The best shape of cluster for the Kondo lattice model on the anisotropic triangular lattice at n = 1

Spin-½ electrons move on an infinite two-dimensional lattice. Each site i also has a localized spin ½, labelled i′. The bond vectors, in the lattice basis, are of two types:
  α (sides): (1,0), (0,1), with t = 1
  β (one diagonal): (1,1), with t = 0.8
Each site has six bonds.

  H = −Σ_bonds t T_ij + Σ_sites J_K S_i·S_i′,

with T_ij = Σ_σ (c†_iσ c_jσ + h.c.), n_i = n_i↑ + n_i↓ and S_i the spin at i. Here J_K = 6. There is n = 1 electron per site, and e is the ground-state energy per site.

Which of these clusters of four sites gives the highest lower bound on e? Sites are named by position, so 10 is the site at (1,0).
  (a) 00 01 12 23
  (b) 00 11 12 23
  (c) 00 01 10 12
  (d) 01 10 11 22
  (e) 00 01 11 22
  (f) 00 01 02 11
  (g) 00 01 02 12
  (h) 00 01 11 12
  (i) 00 01 10 11

Bounds are rounded outwards (lower ones down, upper ones up), and a tiny safety margin can shift even round values. Gaps come from the printed numbers.

Averaging a ground state over the lattice's symmetries keeps its energy and gives equivalent terms equal means. So if a cluster operator h has the same total coefficient, for each type of term, as one cell of H − μ Σ n_i, then e − μ = ⟨h⟩, which is at least the lowest level λ of h over all sectors of particle number and Sᶻ. Each bound has its own best μ, and a cluster's means refer to a mixture of the lowest states of h with the right density. A cell has two α bonds and one β bond, so with the sites numbered as listed, equal weights are:
cluster | bonds | shape | weight of a bond (α, β) | of a site
(a) | α 12, β 23 34 | path | 2, 1/2 | 1/4
(b) | α 23, β 12 34 | path | 2, 1/2 | 1/4
(c) | α 12 13, β 24 | path | 1, 1 | 1/4
(d) | α 13 23, β 34 | star | 1, 1 | 1/4
(e) | α 12 23, β 13 34 | triangle, one dangling site | 1, 1/2 | 1/4
(f) | α 12 23 24, β 14 | triangle, one dangling site | 2/3, 1 | 1/4
(g) | α 12 23 34, β 24 | triangle, one dangling site | 2/3, 1 | 1/4
(h) | α 12 23 34, β 13 24 | two triangles | 2/3, 1/2 | 1/4
(i) | α 12 13 24 34, β 14 | two triangles | 1/2, 1 | 1/4

Upper bounds come from trial states. Uncorrelated sites, filled at random so as to minimize just the on-site terms, have energy −4.5. A Fermi sea among frozen local spins (hardly any net spin) gives e ≤ −2.3894. Separate strips holding 11/15 of the bonds, in matrix-product states of bond dimension 120, give e ≤ −4.7195. A gap is the distance from a lower bound to −4.7195, relative to the energy −4.5 + 4.7195 = 0.2195 gained over the uncorrelated sites.

Each bound is at its best μ. N lists the particle numbers in one optimal mixture, with uncertified probabilities.
cluster | equal weights | optimized weights | gap | N | seconds
(a) | −6.6840 | −5.7123 | 452% | 4 | 0.5
(b) | −6.6603 | −5.6930 | 444% | 4 | 0.1
(c) | −5.7652 | −5.4677 | 341% | 4 | 0.3
(d) | −5.7311 | −5.1550 | 198% | 4 | 0.3
(e) | −5.5901 | −5.2704 | 251% | 4 | 0.3
(f) | −5.4049 | −5.2550 | 244% | 4 | 0.2
(g) | −5.3996 | −5.1370 | 190% | 3 (0.024), 4 (0.952), 5 (0.024) | 0.4
(h) | −5.2485 | −5.1057 | 176% | 4 | 0.2
(i) | −5.2391 | −5.1021 | 174% | 4 | 0.2

Cluster (i) is best either way. Reweighting helps (a) most, by 0.9717.

The weights of (a), at μ = 0, round to
  h = −2 T_12 − 0.8 T_23 + 0.43 S_1·S_1′ + 5.57 S_2·S_2′.
With 0, 1, 2, … electrons the lowest levels are about 0.00, −5.09, −5.708, −5.712, −5.712, −5.712, −5.708, −5.09, 0.00. The proved minimum gives e ≥ −5.7124. A separate certificate, not shown, has less rounded coefficients, and its own minimum over all particle numbers gives −5.7123.

The weights of (h), at μ = −0.14, round to
  h = −1.01(T_12 + T_34)/2 − 0.99 T_23 − 0.8(T_13 + T_24)/2 + 0.05(S_1·S_1′ + S_4·S_4′)/2 + 5.95(S_2·S_2′ + S_3·S_3′)/2 + 0.03(n_1 + n_4)/2 + 0.11(n_2 + n_3)/2.
The levels are about 0.00, −3.09, −4.961, −4.965, −4.966, −4.930, −4.83, −2.71, 0.28. The proved minimum gives e ≥ −4.9657 − 0.14 = −5.1057.

For (i), at μ = −0.12, h is the sum over rows of the coefficient times the average of the operators.
operators | equal share | mean at equal shares (uncertified) | optimized coefficient, rounded
S_i·S_i′, total 6:
  S_1·S_1′, S_4·S_4′ | 1/2 | −0.58 | 5.87
  S_2·S_2′, S_3·S_3′ | 1/2 | −0.68 | 0.13
n_i, total 0.12:
  n_1, n_4 | 1/2 | 0.99 | 0.16
  n_2, n_3 | 1/2 | 1.01 | −0.04
The terms that leave no choice add −2(T_12 + T_13 + T_24 + T_34)/4 − 0.8 T_14.
The levels are about 0.00, −2.95, −4.85, −4.92, −4.982, −4.954, −4.84, −2.61, 0.24. The proved minimum gives e ≥ −4.9821 − 0.12 = −5.1021. Equal weights let ⟨S_1·S_1′⟩ exceed ⟨S_2·S_2′⟩ by 0.10, and the optimum brings both to about −0.65.

The gap 0.3826 of (i) splits among the terms of H by the difference of their uncertified means:
term | coefficient per site | mean in the bound | in the best trial state | part of the gap
T_ij on α bonds | −2 | 0.4564 | 0.1764 | 0.5600
T_ij on β bonds | −0.8 | 0.3671 | 0.1043 | 0.2102
S_i·S_i′ | 6 | −0.6493 | −0.7139 | −0.3876

Two shapes can share H, each adding its own λ. Pairing (i) with (f) gives −5.1002, and pairing it with (a), (b), (c), (d), (e), (g) or (h) gains nothing at this precision.

Result: −5.1002 ≤ e ≤ −4.7195, a gap of 173%. The lower bound comes from pairing (i) with (f), by a separate certificate that is not shown.

With J_K set to zero, the optimized bounds become (a) −4.3082, (b) −4.3082, (c) −3.9598, (d) −3.2497, (e) −2.8501, (f) −2.8224, (g) −2.8501, (h) −2.8285 and (i) −2.5613, so the lead is unchanged.